Local energies for the spin-3/2 XXZ model on the complete graph of five sites

The bonds ⟨ij⟩ are 1–2, 1–3, 1–4, 1–5, 2–3, 2–4, 2–5, 3–4, 3–5, 4–5. H = Σ J [Δ SᵢᶻSⱼᶻ − SᵢˣSⱼˣ − SᵢʸSⱼʸ], in the sector whose total Sᶻ is N below its maximum. Enclose the lowest eigenvalue E₀ for
  (a) N = 7; J = 4; Δ = 1
  (b) N = 7; J = 4; Δ = 0

Bounds are rounded outwards (lower ones down, upper ones up). Percentages come from the rounded numbers as printed.

(a) Label each site by its number m of steps down from Sᶻ = 3/2, and write each coefficient as ψ times the root of the product of the binomial coefficients C(3, m). No off-diagonal element is positive, so by Perron–Frobenius some ground state is nonnegative and has every symmetry. Up to the site permutations (1 2 3 4 5) and (1 2), the amplitudes (with their weights) are ψ₁ on 33100 (90), ψ₂ on 32200 (270), ψ₃ on 32110 (1620), ψ₄ on 31111 (405), ψ₅ on 22210 (1620), ψ₆ on 22111 (2430). The weight w counts the configurations that share an amplitude, times that product. H is symmetric for the squared norm Σ wψ², and ⟨H⟩ = Σ wψ(Hψ)/Σ wψ². On the amplitudes, H acts as
  (Hψ)₁ = −30ψ₁ − 24ψ₂ − 72ψ₃
  (Hψ)₂ = −8ψ₁ − 26ψ₂ − 48ψ₃ − 36ψ₅
  (Hψ)₃ = −4ψ₁ − 8ψ₂ − 44ψ₃ − 12ψ₄ − 24ψ₅ − 18ψ₆
  (Hψ)₄ = −48ψ₃ − 6ψ₄ − 48ψ₆
  (Hψ)₅ = −6ψ₂ − 24ψ₃ − 36ψ₅ − 36ψ₆
  (Hψ)₆ = −12ψ₃ − 8ψ₄ − 24ψ₅ − 50ψ₆
The row sums are −126, −118, −110, −102, −102, −94, so E₀ ≥ −126 (Gershgorin).

For any positive ψ, the lowest level is a weighted average of the entry-by-entry ratios Hψ/ψ, as the overlap of ψ with that nonnegative ground state shows. So the least ratio is a lower bound (Barta), while ⟨H⟩ is an upper bound. ψ = (6, 5, 4, 4, 4, 3) gives Hψ = (−588, −514, −438, −360, −378, −326), with ratios of about −98, −102.8, −109.5, −90, −94.5, −108.67. The least gives E₀ ≥ −219/2 = −109.5, and ⟨H⟩ = (−317520 − 693900 − 2838240 − 583200 − 2449440 − 2376540)/(3240 + 6750 + 25920 + 6480 + 25920 + 21870) ≤ −102.6706.

ψ = (11, 10, 8, 7, 7, 6) gives Hψ = (−1146, −984, −836, −714, −720, −620), with ratios of about −104.18, −98.4, −104.5, −102, −102.86, −103.33. The least gives E₀ ≥ −209/2 = −104.5, and ⟨H⟩ = (−1134540 − 2656800 − 10834560 − 2024190 − 8164800 − 9039600)/(10890 + 27000 + 103680 + 19845 + 79380 + 87480) ≤ −103.1284.

ψ = (59, 51, 43, 37, 37, 32) gives Hψ = (−6090, −5194, −4444, −3822, −3822, −3300), with ratios of about −103.22, −101.84, −103.35, −103.30, −103.30, −103.125. The least gives E₀ ≥ −4444/43 ≥ −103.3489, and ⟨H⟩ = (−32337900 − 71521380 − 309569040 − 57272670 − 229090680 − 256608000)/(313290 + 702270 + 2995380 + 554445 + 2217780 + 2488320) ≤ −103.1549.

Hence −103.3489 ≤ E₀ ≤ −103.1549, a gap of 0.23% of the trial energy's depth below the best unsymmetrized configuration (at −18). Numerically (uncertified) E₀ ≈ −103.1567, so the lower bound has over 99% of the slack.

(b) Now
  (Hψ)₁ = −12ψ₁ − 24ψ₂ − 72ψ₃
  (Hψ)₂ = −8ψ₁ − 12ψ₂ − 48ψ₃ − 36ψ₅
  (Hψ)₃ = −4ψ₁ − 8ψ₂ − 34ψ₃ − 12ψ₄ − 24ψ₅ − 18ψ₆
  (Hψ)₄ = −48ψ₃ − 48ψ₆
  (Hψ)₅ = −6ψ₂ − 24ψ₃ − 30ψ₅ − 36ψ₆
  (Hψ)₆ = −12ψ₃ − 8ψ₄ − 24ψ₅ − 48ψ₆
The row sums are −108, −104, −100, −96, −96, −92, so E₀ ≥ −108.

ψ = (6, 6, 5, 5, 5, 5) gives Hψ = (−576, −540, −512, −480, −486, −460), with ratios −96, −90, −102.4, −96, −97.2, −92. The least gives E₀ ≥ −512/5 = −102.4, and ⟨H⟩ = (−311040 − 874800 − 4147200 − 972000 − 3936600 − 5589000)/(3240 + 9720 + 40500 + 10125 + 40500 + 60750) ≤ −96.0393.

ψ = (17, 16, 14, 13, 13, 12) gives Hψ = (−1596, −1468, −1356, −1248, −1254, −1160), with ratios of about −93.88, −91.75, −96.86, −96, −96.46, −96.67. The least gives E₀ ≥ −678/7 ≥ −96.8572, and ⟨H⟩ = (−2441880 − 6341760 − 30754080 − 6570720 − 26409240 − 33825600)/(26010 + 69120 + 317520 + 68445 + 273780 + 349920) ≤ −96.2561.

ψ = (86, 80, 74, 69, 69, 64) gives Hψ = (−8280, −7684, −7136, −6624, −6630, −6168), with ratios of about −96.28, −96.05, −96.43, −96, −96.09, −96.375. The least gives E₀ ≥ −3568/37 ≥ −96.4325, and ⟨H⟩ = (−64087200 − 165974400 − 855463680 − 185107680 − 741101400 − 959247360)/(665640 + 1728000 + 8871120 + 1928205 + 7712820 + 9953280) ≤ −96.2758.

Hence −96.4325 ≤ E₀ ≤ −96.2758, a gap of 0.16% of the trial energy's depth below the best unsymmetrized configuration (at 0). Numerically E₀ ≈ −96.2761, so the lower bound has over 99% of the slack.